Extended Bose–Hubbard model on the hyperkagome lattice at fixed chemical potential: moment bootstrap

Each site of the infinite hyperkagome lattice (corner-sharing triangles in three dimensions) holds any number of bosons, n = b†b. A site has 4 neighbours.
H = −Σ_⟨ij⟩ (b_i†b_j + h.c.) + (1/3) Σ_⟨ij⟩ n_i n_j + 2 Σ n_i(n_i − 1) − (3/2) Σ n_i.
Bound e, the lowest energy per site over all particle numbers.

Bounds and proved ranges are rounded outwards (lower ends down, upper ends up). Gaps come from the rounded bounds.

For a first lower bound, dropping (b_i − b_j)†(b_i − b_j) ≥ 0 and n_i n_j ≥ 0 from every bond leaves 2n(n − 1) − (11/2)n on each site. For n = 0, 1, 2, … this convex function starts 0, −11/2, −7, −9/2, 2, so e ≥ −7.

Trial states give the upper bounds −3.446 from a mean-field product with ⟨n⟩ = 1.21 and |⟨b⟩| = 1.05; −3.511 from a product of clusters of 3 sites.

The bootstrap works with the moments of a large periodic lattice's ground state, which stays a ground state when averaged over the space group, complex conjugation and the global phase. Let 1 be a neighbour of site 0, and average over the choices. Then
e = −(3/2)⟨n⟩ + 2⟨b†²b²⟩ − 4⟨b₀†b₁⟩ + (2/3)⟨n₀n₁⟩.
Minimizing this under constraints that the ground state obeys gives a lower bound. For any operators O, the matrix ⟨O†O′⟩ is positive (positivity), and ⟨[H, O]⟩ = 0 (stationarity). As no O can lower the energy, the matrix G(O, O′) = ½⟨O†[H, O′] + O′†[H, O]⟩ is positive too (stability). For example,
G(b, b) = (3/2)⟨n⟩ − 4⟨b†²b²⟩ + 4⟨b₀†b₁⟩ − (4/3)⟨n₀n₁⟩
G(b†, b†) = −3/2 + (47/6)⟨n⟩ + 4⟨b†²b²⟩ − 4⟨b₀†b₁⟩ + (4/3)⟨n₀n₁⟩
G(n, n) = 4⟨b₀†b₁⟩
G(b², b²) = −⟨b†²b²⟩ − 8⟨b†³b³⟩ + 8⟨b₀†²b₀b₁⟩ − (8/3)⟨b₀†²b₁†b₀²b₁⟩
G(b†b², b†b²) = −(5/2)⟨b†²b²⟩ − (21/2)⟨b†³b³⟩ − 4⟨b†⁴b⁴⟩ + 8⟨b₀†²b₀b₁⟩ − (4/3)⟨b₀†²b₁†b₀²b₁⟩ + 4⟨b₀†³b₀²b₁⟩ − (4/3)⟨b₀†³b₁†b₀³b₁⟩
G(b†², b†²) = 2 + (172/3)⟨n⟩ + 49⟨b†²b²⟩ + 8⟨b†³b³⟩ − 16⟨b₀†b₁⟩ + (32/3)⟨n₀n₁⟩ − 8⟨b₀†²b₀b₁⟩ + (8/3)⟨b₀†²b₁†b₀²b₁⟩
G(b, b†b²) = −(5/2)⟨b†²b²⟩ − 4⟨b†³b³⟩ + 4⟨b₀†²b₀b₁⟩ − (4/3)⟨b₀†²b₁†b₀²b₁⟩

The first rung is positivity for the operators 1, b₀², b₀³, and b, b† and n on site 0 and its 4 neighbours. Later rungs add stationarity and stability, which grow with the moments in use, and these groups of operators with their adjoints (not counting any that the first rung has):
hops (8 operators): b_i†b_j, n_j on bonds at site 0
far (48 operators): b within three steps
two-step (28 operators): b_i†b_k for two-step paths that contain site 0, other than the hops
cubics (42 operators): b_i, n_i b_i, n_i b_j, b_i†b_j² on the hops' bonds
pairs (17 operators): b_i², b_i b_j there
quartics (25 operators): b_i†²b_i², b_i†²b_i b_j, n_i n_j there
integers: ⟨O†(n₀ − m)(n₀ − m − 1)O′⟩ is positive, for m = 0…3 and O of degree 2 or less
Each dual certificate is checked in interval arithmetic. Its residual is controlled by a priori bounds ⟨b†ᵏbᵏ⟩ ≤ 2.4, 3.3, 4.3, 6.9, … for k = 1, 2, …, which follow from G(bᵏ, bᵏ) ≥ 0.

Each row keeps the earlier constraints. Where there was a choice, the first column shows the gap that each candidate would leave, and the best was taken. Gaps to −3.511 are relative to the size of the best trial state's hopping energy, which is 4.46.
gap if added | added | moments | largest matrix | e ≥ | gap | seconds (other candidates excluded)
– | first rung | 9 | 6 | −5.274 | 40% | 0.02
– | stationarity and stability | 26 | 6 | −5.274 | 40% | 0.02
hops 9.9%, far 40%, two-step 14%, cubics 13%, pairs 40%, quartics 33%, integers 31% | hops | 73 | 14 | −3.952 | 9.9% | 0.05
far 9.9%, two-step 7.2%, cubics 7.4%, pairs 8.0%, quartics 7.0%, integers 9.9% | quartics | 183 | 39 | −3.825 | 7.0% | 0.1
far 7.0%, two-step 4.9%, cubics 6.6%, pairs 7.0%, integers 7.0% | two-step | 333 | 67 | −3.728 | 4.9% | 0.3
far 4.8%, cubics 4.4%, pairs 4.7%, integers 4.8% | cubics | 610 | 67 | −3.706 | 4.4% | 1
far 3.7%, pairs 4.4%, integers 4.4% | far | 1690 | 67 | −3.674 | 3.7% | 8
pairs 3.7%, integers 3.6% | integers | 1700 | 67 | −3.673 | 3.6% | 10
– | pairs | 1702 | 67 | −3.673 | 3.6% | 13
The last rung has 112 stationarity equations. Its gap is 5.5% without stability, 4.6% without cubics, 4.6% without two-step, 4.3% without far, 4.3% without hops, 4.3% without quartics, 3.7% without stationarity, 3.7% without integers and still 3.6% without pairs.

Some optimal moments of the first and last rungs follow. They are uncertified, and quantities at an optimum use their unrounded values. Extremizing a moment on the last rung, with the energy held below the best trial state's, proves a range for it. A dash marks a first-rung moment that isn't in e, or a range that wasn't calculated.
moment | first rung | last rung | proved range
⟨n⟩ | 1.41 | 1.23 | 1.12 to 1.31
⟨b†²b²⟩ | 0.57 | 0.91 | 0.70 to 1.04
⟨b₀†b₁⟩ | 1.41 | 1.14 | 1.00 to 1.20
⟨n₀n₁⟩ | 1.978 | 1.407 | –
⟨b†³b³⟩ | – | 0.383 | –
At the last optimum, G(b, b†b²)² ≤ G(b, b) G(b†b², b†b²) reads 0.765² ≤ 0.923 × 2.43. The density is strictly between 1 and 2, which excludes a Mott insulator of integer filling. In all, −3.673 ≤ e ≤ −3.511. Fitted to the last rung's moments, the operator A ≈ b₀ + 0.42n₀b₀ − 0.37 Σ_j b_j + 0.022n₀ Σ_j b_j − 0.0087 Σ_j n_j b_j has ⟨A†A⟩ = 0.00098 before rounding, against 1.2 for its first term alone, so its square is a nearly tight constraint.

With stationarity, stability, hops, quartics and two-step added, at other chemical potentials:
coefficient of Σ n | e ≥ | trial state's e | ⟨n⟩
1/2 | −1.66 | −1.48 | 0.58 to 0.95
−1/2 | −2.59 | −2.39 | 0.79 to 1.16
−5/2 | −5.07 | −4.82 | 1.19 to 1.55
−7/2 | −6.60 | −6.33 | 1.39 to 1.75